Exactly solvable pieces for the spin-1/2 Heisenberg model on the pendant-spin hexagonal close-packed lattice, J = (1, −1/4, 1/2)

Spins 1/2 sit on the infinite hexagonal close-packed lattice with one extra site hanging from every site. Its 3D cell has four sites (A1, A2, B1, B2), and A1(1,0,0) is A1 shifted by (1,0,0) cells. Each cell's 14 bonds form three symmetry classes:
class 1, J₁ = 1: A1–A1(1,0,0), A1–A1(0,1,0), A1–A1(1,1,0), A2–A2(1,0,0), A2–A2(0,1,0), A2–A2(1,1,0) (in a layer, making sheets)
class 2, J₂ = −1/4: A1–A2, A1–A2(−1,0,0), A1–A2(0,1,0), A1–A2(0,0,−1), A1–A2(−1,0,−1), A1–A2(0,1,−1) (between layers, making a connected net)
class 3, J₃ = 1/2: A1–B1, A2–B2 (to the pendant sites, making dimers)
H = Σ J Sᵢ·Sⱼ counts each bond once, with ħ = 1. Bound the ground-state energy per site, e.

Decimal bounds are rounded outwards (lower ones down, upper ones up). Gaps and percentages come from the printed numbers.

Let cₖ be the mean of ⟨S·S⟩ over class k. The classes have 3/2, 3/2 and 1/2 bonds per site, so e = (3/2)c₁ − (3/8)c₂ + (1/4)c₃. An operator inequality on a small piece, averaged over its symmetry copies, constrains c₁, c₂ and c₃ in any state. Minimizing e under such constraints gives a lower bound. A piece's sites are numbered as listed, and a sum of spins shares its letter with its quantum number.

Single bonds allow −3/4 ≤ c₁, c₂, c₃ ≤ 1/4, so e ≥ −45/32, with the optimum c = (−3/4, 1/4, −3/4).

Stars.
(a) On the seven-arm star {A1, B1, A1(1,0,0), A1(−1,0,0), A1(0,1,0), A1(0,−1,0), A1(1,1,0), A1(−1,−1,0)}, K = S₂+…+S₈ and T = S₁+K give S₁·K = (1/2)T(T+1) − (1/2)K(K+1) − 3/8, with minimum −9/4 at (K, T) = (7/2, 3) (next −7/4 at (5/2, 2), then −5/4 at (3/2, 1)). Its bonds 1–3, 1–4, 1–5, 1–6, 1–7, 1–8 (class 1) and 1–2 (class 3) give 6c₁ + c₃ ≥ −9/4, which the last optimum's −21/4 violates.
By c₂ ≤ 1/4 and (a), e = (3/8)(−c₂) + (1/4)(6c₁ + c₃) ≥ −3/32 − 9/16 = −21/32, now at c = (−1/3, 1/4, −1/4).

Simplices.
(b) On the triangle {A1, A1(1,0,0), A1(1,1,0)}, T = S₁+S₂+S₃ gives S₁·S₂ + S₁·S₃ + S₂·S₃ = (1/2)T(T+1) − 9/8, with minimum −3/4 at T = 1/2 (next 3/4 at 3/2). Its three bonds of class 1 give 3c₁ ≥ −3/4, which the last optimum's −1 violates.
They gain nothing, as c = (−1/4, 1/4, −3/4) has the same energy and satisfies the earlier ones and all 3 inequalities kept for these pieces. The others are c₁ + 2c₂ ≥ −3/4, from equal weights on the triangle {A1, A2, A2(0,1,0)}; and 3c₁ + 3c₂ ≥ −3/2, from equal weights on the tetrahedron {A1, A2, A2(−1,0,0), A2(0,1,0)}.

Complete multipartite pieces gain nothing, as c = (−1/4, 1/4, −3/4) still satisfies all 6 inequalities kept for these pieces, which aren't listed here.

Pieces with weighted inner bonds.
(c) On the tailed triangle {A1, B1, A1(1,0,0), A1(0,−1,0)}, K = S₃+S₄, L = S₂+K and T = S₁+L give 2S₁·L + S₃·S₄ = T(T+1) − L(L+1) + (1/2)K(K+1) − 3/2, with minimum −9/4 at (K, L, T) = (0, 1/2, 0) and (1, 3/2, 1) (next −5/4 at (1, 1/2, 0)). Its bonds 1–3, 1–4, 3–4 (class 1) and 1–2 (class 3), counted with their weights, give 5c₁ + 2c₃ ≥ −9/4, which the last optimum's −11/4 violates.
(d) On the tetrahedron {A1, A2, A2(−1,0,0), A2(0,1,0)}, K = S₂+S₃+S₄ and T = S₁+K give −3S₁·K + S₂·S₃ + S₂·S₄ + S₃·S₄ = −(3/2)T(T+1) + 2K(K+1), with minimum −3/2 at (K, T) = (1/2, 1) and (3/2, 2) (next 3/2 at (1/2, 0), then 9/2 at (3/2, 1)). Its bonds 2–3, 2–4, 3–4 (class 1) and 1–2, 1–3, 1–4 (class 2), counted with their weights, give 3c₁ − 9c₂ ≥ −3/2, which the last optimum's −3 violates.
(e) On the 8-site piece {A1, B1, A1(1,0,0), A1(0,−1,0), A1(−1,0,0), A1(−1,−1,0), A1(0,1,0), A1(1,1,0)}, K = S₃+S₄, L = S₅+S₆, M = S₇+S₈, N = S₂+K+L+M and T = S₁+N give 2S₁·N + S₇·S₈ + S₅·S₆ + S₃·S₄ = T(T+1) − N(N+1) + (1/2)M(M+1) + (1/2)L(L+1) + (1/2)K(K+1) − 3, with minimum −15/4 at (K, L, M, N, T) = (0, 0, 0, 1/2, 0), (0, 0, 1, 3/2, 1), (0, 1, 1, 5/2, 2) and (1, 1, 1, 7/2, 3) (next −11/4), up to swapping like groups of sites. Its bonds 1–3, 1–4, 1–5, 1–6, 1–7, 1–8, 3–4, 5–6, 7–8 (class 1) and 1–2 (class 3), counted with their weights, give 15c₁ + 2c₃ ≥ −15/4, which the last optimum's −21/4 violates.
By (c), (d) and (e), e = (1/20)(5c₁ + 2c₃) + (1/24)(3c₁ − 9c₂) + (3/40)(15c₁ + 2c₃) ≥ −9/80 − 1/16 − 9/32 = −73/160, now at c = (−3/20, 7/60, −3/4).

Trial states give upper bounds.
Point the spins in a plane, with A1 at 0°, A2 at 15°, B1 at 180°, B2 at 195°, and turn them by 105°, 120° and 0° per cell along the three axes. Then c₁ = (1/12)cos 105° + (1/12)cos 120° + (1/12)cos 135°, c₂ = (1/12)cos 15° + (1/12)cos 90° + (1/12)cos 135° and c₃ = (1/4)cos 180°, so e ≤ −0.2538.
Put B1 and B2 down and A1 and A2 up, reversing with each step along the second axis. Then 4 of 6, 2 of 6 and 2 of 2 bonds are antiparallel, so c = (−1/12, 1/12, −1/4) and e ≤ −7/32 = −0.21875.
On each antiparallel bond of class 1 or 3, with i up and j down, now apply exp(−2iθ SˣᵢSʸⱼ), and write s = sin θ, u = cos θ. These gates commute, and a partner of spin S shortens a site's mean spin by u^(2S). Summing 2S over a site's partners gives m = 5 (A1, A2) and 1 (B1, B2). With g = uᵐ⁻¹, a gated bond's ⟨S·S⟩ is multiplied by gᵢgⱼ + s(gᵢ + gⱼ), and any other's by u^(2S) for each partner that its ends don't share:
  c₁ = (1/12)u⁶ − (1/6)u⁸ − (1/3)su⁴
  c₂ = (1/12)u¹⁰
  c₃ = −(1/4)u⁴ − (1/4)s − (1/4)su⁴
At s = 0.28, c ≈ (−0.1343, 0.0554, −0.3418) and e ≤ −0.3076.

Each row keeps the pieces above it, except in the last column. Gaps run from the exact fractions above to the −0.3076 of the gated state, relative to its magnitude.
pieces added | inequalities kept for these pieces (the strongest for each left side) | e ≥ | gap | e ≥ from these and single bonds
single bonds | 6 | −1.4063 | 357% | −1.4063
stars | 13 | −0.6563 | 113% | −0.6563
simplices | 3 | −0.6563 | 113% | −0.6563
complete multipartite pieces | 6 | −0.6563 | 113% | −1.0313
pieces with weighted inner bonds | 60 | −0.4563 | 48% | −0.4563
The last column also rests on:
  4c₁ ≥ −2, from equal weights on the square {A1, A1(1,0,0), A1(0,−1,0), A1(1,1,0)} (opposite corners first)
  for simplices, e = (3/8)(−c₂) + (1/4)c₃ + (1/2)(3c₁) ≥ −3/32 − 3/16 − 3/8 = −21/32
  for complete multipartite pieces, e = (3/8)(−c₂) + (1/4)c₃ + (3/8)(4c₁) ≥ −3/32 − 3/16 − 3/4 = −33/32
Of the inequalities kept in all rows together, 74 aren't printed above, as no bound in the table needs them.

So −0.4563 ≤ e ≤ −0.3076. The gated state leaves slack 0.8949 in (c), 0.5985 in (d) and 1.0519 in (e). Multiplied by 1/20, 1/24 and 3/40, that is 30%, 17% and 53% of the gap of 0.1487. With e ≤ −0.3076, single bonds and the lettered inequalities force −0.250 ≤ c₁ ≤ −0.041; −0.280 ≤ c₂ ≤ 0.153.

Varying J₃ alone also uses:
  15c₁ ≥ −13/4, from weights 2 (1–2, 1–3, 1–4, 1–5, 1–6, 1–7) and 1 (2–3, 4–5, 6–7) on the three-triangle windmill {A1, A1(1,0,0), A1(0,−1,0), A1(−1,0,0), A1(−1,−1,0), A1(0,1,0), A1(1,1,0)}
The bound is then a broken line:
J₃ | optimal c | e ≥
0 to 11/30 | (−13/60, 17/180, −1/4) | −173/480 − (1/8)J₃
11/30 to 2 | (−3/20, 7/60, −3/4) | −43/160 − (3/8)J₃